Bounding H² instead of H: six Pauli strings on five qubits

Each site has a spin ½ with Pauli matrices X, Y, Z, and a string is a product of these. Enclose the lowest eigenvalue E₀ of
  (a) H = −2Z₁Z₂ − 2Z₁Y₂ + 2Z₂X₄ + 2Y₂Z₄ − Y₁Z₂Z₃ + 3Z₁X₂Y₅
  (b) H = 2Z₁Z₂ − 2Z₁Y₂ − 3Z₂X₄ + Y₂Z₄ − 2Y₁Z₂Z₃ − 2Z₁X₂Y₅
  (c) H = Z₁Z₂ + Z₁Y₂ − Z₂X₄ + Y₂Z₄ + Y₁Z₂Z₃ − Z₁X₂Y₅

Bounds are rounded outwards (lower ones down, upper ones up). Percentages come from the rounded numbers as printed.

(a) A sum Σ aP of mutually anticommuting strings squares to Σ a², so it is at least −√(Σ a²). Splitting the terms into such groups,
  −2Z₁Z₂ − Y₁Z₂Z₃ + 2Y₂Z₄ ≥ −√(4 + 1 + 4) = −3
  −2Z₁Y₂ + 2Z₂X₄ + 3Z₁X₂Y₅ ≥ −√(4 + 4 + 9) = −√17
and E₀ ≥ −3 − √17 ≥ −7.1232.

In H², only commuting pairs leave cross terms:
  2(−2Z₁Z₂)(2Z₂X₄) = −8Z₁X₄
  2(−2Z₁Y₂)(2Y₂Z₄) = −8Z₁Z₄
  2(−2Z₁Y₂)(−Y₁Z₂Z₃) = 4X₁X₂Z₃
  2(2Z₂X₄)(2Y₂Z₄) = −8X₂Y₄
  2(2Z₂X₄)(−Y₁Z₂Z₃) = −4Y₁Z₃X₄
  2(−Y₁Z₂Z₃)(3Z₁X₂Y₅) = 6X₁Y₂Z₃Y₅
So H² = 26 − 8Z₁X₄ − 8Z₁Z₄ + 4X₁X₂Z₃ − 8X₂Y₄ − 4Y₁Z₃X₄ + 6X₁Y₂Z₃Y₅.

Grouping again,
  4X₁X₂Z₃ − 4Y₁Z₃X₄ ≤ √(16 + 16) = 4√2
  −8Z₁X₄ − 8Z₁Z₄ − 8X₂Y₄ + 6X₁Y₂Z₃Y₅ ≤ √(64 + 64 + 64 + 36) = 2√57
Thus H² ≤ 26 + 4√2 + 2√57 and E₀ ≥ −6.8379.

Squaring once more helps. B = H² − 26 has B² = 260,
so B ≤ 2√65 and E₀ ≥ −6.4904.

For an upper bound, start from the uniform mixture with Z₁Z₂ = 1, Z₂X₄ = −1. With c = cos θ and s = sin θ, U = exp(iθG/2) has U†PU = cP + i·sPG if P anticommutes with G. Apply U in turn for
  G = Y₂Y₅, c₁ = 4/5, s₁ = 3/5
  G = Z₁X₂Z₄, c₂ = 21/29, s₂ = −20/29
  G = Z₁X₂X₄, c₃ = 15/17, s₃ = −8/17
Only products of the fixed strings have nonzero means in the starting state, so ⟨Z₁Z₂⟩ = c₁c₂c₃ = 252/493, ⟨Z₁Y₂⟩ = −c₁s₃ = 32/85, ⟨Z₂X₄⟩ = −c₁c₃ = −12/17, ⟨Y₂Z₄⟩ = c₁s₂ = −16/29, ⟨Y₁Z₂Z₃⟩ = 0, ⟨Z₁X₂Y₅⟩ = −s₁ = −3/5. This gives ⟨H⟩ = −2·(252/493) − 2·(32/85) + 2·(−12/17) + 2·(−16/29) + 3·(−3/5) ≤ −6.0904.

Hence −6.4904 ≤ E₀ ≤ −6.0904, a gap of 6.6% of the trial energy's depth below the spectrum's mean (at 0). Numerically (uncertified) E₀ ≈ −6.4903, so the upper bound has over 99% of the slack.

(b) Grouping the terms,
  2Z₁Z₂ − 2Y₁Z₂Z₃ + Y₂Z₄ ≥ −√(4 + 4 + 1) = −3
  −2Z₁Y₂ − 3Z₂X₄ − 2Z₁X₂Y₅ ≥ −√(4 + 9 + 4) = −√17
and E₀ ≥ −3 − √17 ≥ −7.1232.

The cross terms are
  2(2Z₁Z₂)(−3Z₂X₄) = −12Z₁X₄
  2(−2Z₁Y₂)(Y₂Z₄) = −4Z₁Z₄
  2(−2Z₁Y₂)(−2Y₁Z₂Z₃) = 8X₁X₂Z₃
  2(−3Z₂X₄)(Y₂Z₄) = 6X₂Y₄
  2(−3Z₂X₄)(−2Y₁Z₂Z₃) = 12Y₁Z₃X₄
  2(−2Y₁Z₂Z₃)(−2Z₁X₂Y₅) = −8X₁Y₂Z₃Y₅
So H² = 26 − 12Z₁X₄ − 4Z₁Z₄ + 8X₁X₂Z₃ + 6X₂Y₄ + 12Y₁Z₃X₄ − 8X₁Y₂Z₃Y₅.

Grouping again,
  8X₁X₂Z₃ − 12Z₁X₄ + 12Y₁Z₃X₄ − 8X₁Y₂Z₃Y₅ ≤ √(64 + 144 + 144 + 64) = 4√26
  −4Z₁Z₄ + 6X₂Y₄ ≤ √(16 + 36) = 2√13
Thus H² ≤ 26 + 2√13 + 4√26 and E₀ ≥ −7.3217.

Squaring once more helps. B = H² − 26 has B² = 468,
so B ≤ 6√13 and E₀ ≥ −6.9017.

For an upper bound, take these blocks side by side (unnormalized, with Z = 1 on ↑):
  3i|↑↑↑⟩ + 2i|↑↑↓⟩ + (−2 + 2i)|↑↓↑⟩ − i|↑↓↓⟩ + 7|↓↑↑⟩ + 5|↓↑↓⟩ + (−2 − 3i)|↓↓↑⟩ on sites 1, 2 and 4, with ⟨Y₁Z₂⟩ = −82/109, ⟨Z₁X₂⟩ = 36/109, ⟨Z₁Y₂⟩ = 54/109, ⟨Z₁Z₂⟩ = −57/109, ⟨Y₂Z₄⟩ = −30/109, ⟨Z₂X₄⟩ = 86/109
  |↓⟩ on site 3, with ⟨Z₃⟩ = −1
  |↑⟩ + i|↓⟩ on site 5, with ⟨Y₅⟩ = 1
A term's mean is the product of its parts' means in the blocks. This gives ⟨H⟩ = 2·(−57/109) − 2·(54/109) − 3·(86/109) − 30/109 − 2·(−82/109)·(−1) − 2·(36/109) = −746/109 ≤ −6.8440.

Hence −6.9017 ≤ E₀ ≤ −6.8440, a gap of 0.84% of the trial energy's depth below the spectrum's mean (at 0). Numerically E₀ ≈ −6.90169, so the upper bound has over 99% of the slack.

(c) Grouping the terms,
  Z₁Z₂ + Y₁Z₂Z₃ + Y₂Z₄ ≥ −√(1 + 1 + 1) = −√3
  Z₁Y₂ − Z₂X₄ − Z₁X₂Y₅ ≥ −√(1 + 1 + 1) = −√3
and E₀ ≥ −2√3 ≥ −3.4642.

The cross terms are
  2(Z₁Z₂)(−Z₂X₄) = −2Z₁X₄
  2(Z₁Y₂)(Y₂Z₄) = 2Z₁Z₄
  2(Z₁Y₂)(Y₁Z₂Z₃) = 2X₁X₂Z₃
  2(−Z₂X₄)(Y₂Z₄) = 2X₂Y₄
  2(−Z₂X₄)(Y₁Z₂Z₃) = −2Y₁Z₃X₄
  2(Y₁Z₂Z₃)(−Z₁X₂Y₅) = 2X₁Y₂Z₃Y₅
So H² = 6 − 2Z₁X₄ + 2Z₁Z₄ + 2X₁X₂Z₃ + 2X₂Y₄ − 2Y₁Z₃X₄ + 2X₁Y₂Z₃Y₅.

Grouping again,
  2X₁X₂Z₃ − 2Z₁X₄ − 2Y₁Z₃X₄ + 2X₁Y₂Z₃Y₅ ≤ √(4 + 4 + 4 + 4) = 4
  2Z₁Z₄ + 2X₂Y₄ ≤ √(4 + 4) = 2√2
Thus H² ≤ 10 + 2√2 and E₀ ≥ −3.5817.

Squaring once more helps. B = H² − 6 has B² = 24,
so B ≤ 2√6 and E₀ ≥ −3.3014.

For an upper bound, take these blocks side by side:
  (2 + 4i)|↑↑↑⟩ + 2i|↑↑↓⟩ + 7|↑↓↑⟩ + (−3 + i)|↑↓↓⟩ + (3 − 2i)|↓↑↑⟩ + (2 − i)|↓↑↓⟩ + (−1 + 2i)|↓↓↑⟩ on sites 1, 2 and 4, with ⟨Y₁Z₂⟩ = −34/53, ⟨Z₁X₂⟩ = 23/53, ⟨Z₁Y₂⟩ = −26/53, ⟨Z₁Z₂⟩ = −24/53, ⟨Y₂Z₄⟩ = −30/53, ⟨Z₂X₄⟩ = 37/53
  |↑⟩ on site 3, with ⟨Z₃⟩ = 1
  |↑⟩ + i|↓⟩ on site 5, with ⟨Y₅⟩ = 1
This gives ⟨H⟩ = −24/53 − 26/53 − 37/53 − 30/53 − 34/53 − 23/53 = −174/53 ≤ −3.2830.

Hence −3.3014 ≤ E₀ ≤ −3.2830, a gap of 0.56% of the trial energy's depth below the spectrum's mean (at 0). Numerically E₀ ≈ −3.30136, so the upper bound has over 99% of the slack.